A waveguide of width 4 with four bulges

x | 0 | 2 | 6 | 10 | 12 | 13 | 14 | 15 | 19 | 21 | 27 | 29 | 31
ceiling | 4 | 6 | 4 | 6 | 8 | 5 | 8 | 5 | 2 | 2 | 5 | 2 | 4
floor | 0 | 0 | 0 | 0 | 0 | 0 | 0 | 0 | 0 | 0 | 0 | 0 | 0

Two hard walls run straight between these heights, and level beyond them. Bound the eigenvalues λₙ of −∇² below the continuum.

Bounds are rounded outwards (lower ones down, upper ones up), and all levels with the potential V are rounded down. Gaps and percentages come from the printed numbers.

The continuum's edge is π²/16 = 0.6168503. A cross-section of width w costs at least V = π²/w², so the lowest level of −f″ + Vf is a lower bound. Trial states f(x) times the local transverse ground state instead see W = V + (π²(a² + ab + b²)/3 + (a − b)²/4)/w², where a and b are the floor's and ceiling's slopes. So every level of −f″ + Wf is an upper bound (Born–Huang).

x | w | a, b | Ww²
0 to 2 | 4 to 6 | 0, 1 | 4π²/3 + 1/4 = 13.41
2 to 6 | 6 to 4 | 0, −1/2 | 13π²/12 + 1/16 = 10.75
6 to 10 | 4 to 6 | 0, 1/2 | 13π²/12 + 1/16 = 10.75
10 to 12 | 6 to 8 | 0, 1 | 4π²/3 + 1/4 = 13.41
12 to 13 | 8 to 5 | 0, −3 | 4π² + 9/4 = 41.73
13 to 14 | 5 to 8 | 0, 3 | 4π² + 9/4 = 41.73
14 to 15 | 8 to 5 | 0, −3 | 4π² + 9/4 = 41.73
15 to 19 | 5 to 2 | 0, −3/4 | 19π²/16 + 9/64 = 11.86
19 to 21 | 2 | 0, 0 | π² = 9.870
21 to 27 | 2 to 5 | 0, 1/2 | 13π²/12 + 1/16 = 10.75
27 to 29 | 5 to 2 | 0, −3/2 | 7π²/4 + 9/16 = 17.83
29 to 31 | 2 to 4 | 0, 1 | 4π²/3 + 1/4 = 13.41

At the energy edge − κ², the solution that decays on the left starts with f′/f = κ. By Sturm, a level lies lower exactly if f has a node or ends with f′/f < −κ. In unit steps, integrate with each step's least V at κ = 0.6, and with its largest W at κ = 0.28. The integration carries unrounded values.

to x | w there | least V | f′/f | largest W | f′/f
1 | 5 | 0.395 | 0.465 | 0.838 | 0.441
2 | 6 | 0.274 | 0.330 | 0.536 | 0.304
3 | 11/2 | 0.274 | 0.261 | 0.356 | 0.083
4 | 5 | 0.326 | 0.262 | 0.430 | −0.027
5 | 9/2 | 0.395 | 0.315 | 0.531 | −0.036
6 | 4 | 0.487 | 0.409 | 0.672 | 0.096
7 | 9/2 | 0.487 | 0.452 | 0.672 | 0.205
8 | 5 | 0.395 | 0.408 | 0.531 | 0.164
9 | 11/2 | 0.326 | 0.340 | 0.430 | 0.044
10 | 6 | 0.274 | 0.267 | 0.356 | −0.144
11 | 7 | 0.201 | 0.165 | 0.372 | −0.378
12 | 8 | 0.154 | 0.051 | 0.274 | −1.143
13 | 5 | 0.154 | −0.053 | 1.669 | −1.986
14 | 8 | 0.154 | −0.169 | 1.669 | node
15 | 5 | 0.154 | −0.333 | 1.669 | –
16 | 17/4 | 0.395 | −0.295 | 0.657 | –
17 | 7/2 | 0.546 | −0.042 | 0.968 | –
18 | 11/4 | 0.806 | 0.440 | 1.568 | –
19 | 2 | 1.305 | 0.924 | 2.965 | –
20 | 2 | 2.467 | 1.452 | 2.467 | –
21 | 2 | 2.467 | 1.485 | 2.467 | –
22 | 5/2 | 1.579 | 1.180 | 2.689 | –
23 | 3 | 1.097 | 0.954 | 1.721 | –
24 | 7/2 | 0.806 | 0.784 | 1.195 | –
25 | 4 | 0.617 | 0.650 | 0.878 | –
26 | 9/2 | 0.487 | 0.539 | 0.672 | –
27 | 5 | 0.395 | 0.443 | 0.531 | –
28 | 7/2 | 0.395 | 0.404 | 1.456 | –
29 | 2 | 0.806 | 0.648 | 4.459 | –
30 | 3 | 1.097 | 0.867 | 3.352 | –
31 | 4 | 0.617 | 0.670 | 1.490 | –

The first ends above −0.6 with no node, so no level is below 0.2568. The second has a node, so λ₁ ≤ 0.5385. These and finer steps give these levels, where with V only the first is a bound:

step | levels with V | with W
1 | 0.2677, 0.4217, 0.5239 | 0.5365, 0.61310
1/4 | 0.3073, 0.4538, 0.5623 | 0.4888, 0.5673
1/32 | 0.3213, 0.4643, 0.5760 | 0.4759, 0.5544

Cutting off a lead 1.5 widths down with a Robin wall of coefficient κ leaves a tail that costs at least its threshold minus κ². So λₙ is at least the smaller of that and the cut region's n-th level, which finite elements bound by Lehmann–Goerisch. The same functions, with tails that decay at the rate κ, give upper bounds. Binding is the edge minus the upper bound.

n | κ | lower | upper | binding/edge | gap/binding
1 | 0.4821 | 0.384208 | 0.384290 | 37.7% | 0.035%
2 | 0.338 | 0.502528 | 0.502546 | 18.5% | 0.016%

Neumann cuts at x = 0 and 31 leave level 3 at or above 0.6300, so exactly two levels lie below the edge. Of the binding energies of the first two, in steps of 1/32, V gives 127% and 133%, and W gives 61% and 55%. The stepped V also has one spurious level.